Magnetization steps of spins 1/2 on a triangulated polyhedron with 12 vertices

All 12 sites have spin s = 1/2. H = Σ J Sᵢ·Sⱼ over 30 bonds:
J = 1 on the path 1–2–…–12, 1–4, 1–7, 2–4, 2–5, 2–6, 2–7, 3–5, 4–7, 4–8, 5–8, 5–11, 6–10, 6–11, 6–12, 7–10, 8–10, 8–11, 9–11, 10–12
Bound the lowest energy E(S) of each total spin. With M the total Sᶻ, which M are provably the ground state's in H − hM?

Bounds on E(S) are rounded outwards (lower ones down, upper ones up), and the largest ε is rounded up. Gaps, steps and percentages come from the printed numbers.

The polarized state has E(6) = 30×0.25 = 7.5. A magnon Σ uᵢS⁻ᵢ lowers this by ε if εuᵢ = Σⱼ J sⱼ(uᵢ − uⱼ). Here Σⱼ J sⱼ is 1.5 on {1,3,9,12} and 3 on {2,4…8,10,11}, which leads to ε(ε² − 6ε + 33/4)(ε³ − 8ε² + (73/4)ε − 19/2)(ε³ − 8ε² + (79/4)ε − 29/2)² = 0. The largest ε is the top root of ε³ − 8ε² + (73/4)ε − 19/2, just under 4.1692. Magnons are bosons whose hard cores and SᶻSᶻ repulsion (J > 0) only raise the energy, so E(6 − k) ≥ 7.5 − 4.1692k, and ε is the saturation field.

For S = 2, split H − (4/3)M into solvable pieces and their symmetry images, whose minima add up to a lower bound. S(A) sums the spins on the sites A, and a ⊗ b → c gives the sizes of two spins and of their sum. M′ is a piece's own M:
  (1/2) S₁·S₇ − (1/2)M′ is least at 1/2 ⊗ 1/2 → 0: (1/2)×(−3/4) − (1/2)×0 = −3/8; likewise S₃·S₅, S₆·S₁₂ and S₈·S₉
  (1/12) S₂·S(1,3,6) is least at 1/2 ⊗ 3/2 → 1: (1/12)×(−5/4) = −5/48; likewise S₄·S(1,3,8), S₁₀·S(7,9,12) and S₁₁·S(5,9,12)
  (1/12) S₂·S(1,3,5,6,7) is least at 1/2 ⊗ 5/2 → 2: (1/12)×(−7/4) = −7/48; likewise S₄·S(1,3,5,7,8), S₁₀·S(6,7,8,9,12) and S₁₁·S(5,6,8,9,12)
  (5/24) S(2,5,6)² is least at spin 1/2: (5/24)×(3/4) = 5/32 [8 images]
  (1/4) S(1,2,4,7)² − (1/2)M′ is least at spin 0: (1/4)×0 − (1/2)×0 = 0; likewise S(2,3,4,5)², S(6,10,11,12)² and S(8,9,10,11)²
  (1/3) S(1,3)·S(2,4) − (1/3)M′ is least at 1 ⊗ 1 → 0: (1/3)×(−2) − (1/3)×0 = −2/3; likewise S(9,12)·S(10,11)
  (1/6) S(5,7)·S(6,8) − (1/3)M′ is least at 1 ⊗ 1 → 1: (1/6)×(−1) − (1/3)×1 = −1/2
Bonds in several pieces get their full J: 1/2 + 1/3 + 2×1/12 = 1 on 1–2; 2×1/2 = 1 on 1–7, 2–4; 1/2 + 5/12 + 1/12 = 1 on 2–5; 2×5/12 + 2×1/12 = 1 on 2–6; 2×5/12 + 1/6 = 1 on 5–6 (and bonds equivalent by symmetry). The pieces' fields total 2×1/2 + 1/3 = 4/3 on every site. Subtract the squares' s(s+1) terms, 27/4. The sum is −4×3/8 − 4×5/48 − 4×7/48 + 8×5/32 − 2×2/3 − 1/2 − 27/4 = −59/6, so at M = S, E(S) ≥ −59/6 + (4/3)S.

A moment bound minimizes ⟨H⟩ requiring only ⟨O†O⟩ ≥ 0 for spin polynomials O of a given degree (at degree 3, scalars and vectors on connected sites), and that S² acts as S(S+1) in the moments used. From degree 2 it also uses two facts about a sector's lowest state: ⟨[H, Sᵢ·Sⱼ×Sₖ]⟩ = 0, and ⟨[O, [H, O]]⟩ ≥ 0 for O = Σ c Sᵢ·Sⱼ. At S = 2 the sizes are 15 (<0.1 s), 243 (0.3 s) and 1558 (4 s) moments. Certified bounds on E(S), with the pieces retuned for each S:
S | multiplets | magnons ≥ | pieces ≥ | degree 1 ≥ | degree 2 ≥ | degree 3 ≥ | trial ≤
5 | 11 | 3.330 | 3.000 | −2.069 | 3.295 | 3.330 | 3.331
4 | 54 | −0.839 | −1.358 | −5.086 | −0.122 | −0.009 | 0.007
3 | 154 | −5.008 | −5.000 | −7.501 | −2.756 | −2.626 | −2.540
2 | 275 | −9.177 | −7.167 | −9.067 | −4.694 | −4.613 | −4.594
1 | 297 | −13.346 | −7.500 | −9.681 | −5.766 | −5.627 | −5.596
0 | 132 | −17.516 | −7.500 | −9.457 | −6.048 | −5.880 | −5.870

Relative to the spectrum's width, about 7.5 + 5.87 = 13.37, the worst gaps to the trial energies are 87% for magnons (at S = 0), 19% for pieces (at S = 2), 40% for degree 1 (at S = 5), 1.6% for degree 2 (at S = 3) and 0.64% for degree 3 (at S = 3).

M = S is lowest wherever its trial energy − hS is below the lower bound − hS′ of every other spin S′. That proves these steps below saturation:
  M = 0 between h = 0 and −5.627 + 5.87 = 0.243
  M = 1 between h = −5.596 + 5.88 = 0.284 and −4.613 + 5.596 = 0.983
  M = 2 between h = −4.594 + 5.627 = 1.033 and −2.626 + 4.594 = 1.968
  M = 3 between h = −2.54 + 4.613 = 2.073 and −0.009 + 2.54 = 2.531
  M = 4 between h = 0.007 + 2.626 = 2.633 and 3.33 − 0.007 = 3.323
  M = 5 between h = 3.331 + 0.009 = 3.34 and 7.5 − 3.331 = 4.169
The widest of these, at 1/3 of the full M, spans 22% of the saturation field.